A one-dimensional complex ABC with contact forces

The real line holds one particle A of mass 1 and charge −1, one particle B of mass 2 and charge −1 and one particle C of mass 4 and charge 3. H = Σpᵢ²/2mᵢ + Σgᵢⱼδ(xᵢ − xⱼ) over three pairs (ħ = 1), with the charges' products g(AB) = 1, g(AC) = −3 and g(BC) = −3. Is ABC stable, and where is the bottom E of its spectrum?

Decimal bounds, including those on the margin of stability, are rounded outwards (lower ones down, upper ones up). Percentages come from the printed bounds.

A pair of reduced mass μ has the cusp exp(−κ|x|), with κ = −μg: κ(AB) = −1 × 2/3 = −2/3, κ(AC) = 3 × 4/5 = 12/5 and κ(BC) = 3 × 4/3 = 4. So AC is bound at −½ × 12/5 × 3 = −18/5 and BC is bound at −½ × 4 × 3 = −6.

Hall–Post: the internal kinetic energy is the sum of the pairs' relative ones with weights (mᵢ + mⱼ)/7, and each weight divides that pair's energy. Dropping the AB repulsion leaves E ≥ −(18/5)/(5/7) − 6/(6/7) = −301/25 = −12.0400.

Barta: E is at least the least Hψ/ψ of any positive ψ. The product ψ of the three cusps cancels every δ, and decays in each gap at the rate a = Σκ of the pairs spanning it. With vᵢ = −∂ᵢ ln ψ/mᵢ, the three orderings up to reflection have
ordering | a | v | Hψ/ψ = −Σ½mv² | probability
ABC | 26/15, 32/5 | −26/15, −7/3, 8/5 | −338/225 − 49/9 − 128/25 = −181/15 | 25/86
ACB | 26/15, 10/3 | −26/15, −2/5, 5/3 | −338/225 − 8/25 − 25/9 = −23/5 | 24/43
BAC | 10/3, 32/5 | −5/3, −46/15, 8/5 | −25/9 − 1058/225 − 128/25 = −63/5 | 13/86
The least value, in BAC, proves E ≥ −63/5 = −12.6000. The probabilities go as 1/Πa, and averaging gives E ≤ −5147/645 ≤ −7.9798.

The v need not be a gradient. Squaring ∂ᵢ + mᵢvᵢ proves E ≥ −max Σ½mv² whenever the separation speeds of two neighbours, before and after their exchange, add up to at least −2g: −2 for AB, 6 for AC and 6 for BC. The optimum rounds to this, with v reversed and negated in mirror images.
ordering | v | Σ½mv²
ABC | −1.43, −1.96, 1.34 | 8.45525
ACB | −2.49, −0.48, 2.22 | 8.48925
BAC | −1.23, −2.7, 1.29 | 8.4861
In ACB, for instance, AC has 2.01 + 3.99 = 6 with CAB and CB has 2.7 + 3.3 = 6 with ABC. Hence E ≥ −8.48925.

For an upper bound, let the rate in a gap depend freely on the two groups that it separates: a = 2 for A–BC, 3.8 for B–AC and 6 for C–AB.
ordering | probability | v | Σ½mv² | contacts Σga
ABC | 0.3220 | −2, −2, 1.5 | 10.50 | 2 − 18 = −16
ACB | 0.5085 | −2, −0.45, 1.9 | 6.015 | −6 − 11.4 = −17.4
BAC | 0.1695 | −1.9, −2.2, 1.5 | 10.53 | 3.8 − 18 = −14.2
The unrounded entries give E ≤ −8.1822, and sums of 3, 8 and 24 such functions give −8.2279, −8.2749 and −8.2845 (0.80 s).

Against E ≤ −8.2845, relative gaps are 45% for Hall–Post, 52% for Barta and 2.3% for the unrounded v, whose bound is −8.4764 (9 ms). Dropping the AB repulsion lowers that to −9.756. Uncertified, the optimum's multipliers (and the trial state) give probability 0.433 (0.481) to ACB, 0.358 (0.339) to ABC and 0.209 (0.180) to BAC, while ⟨δ⟩ is 1.03 (1.21) for AB, 2.16 (2.09) for AC and 3.83 (3.84) for BC.

Thresholds are −6 for A + BC, −18/5 for B + AC and 0 for C + AB. So ABC is stable, by at least 2.2845 and at most 2.4764, against A + BC.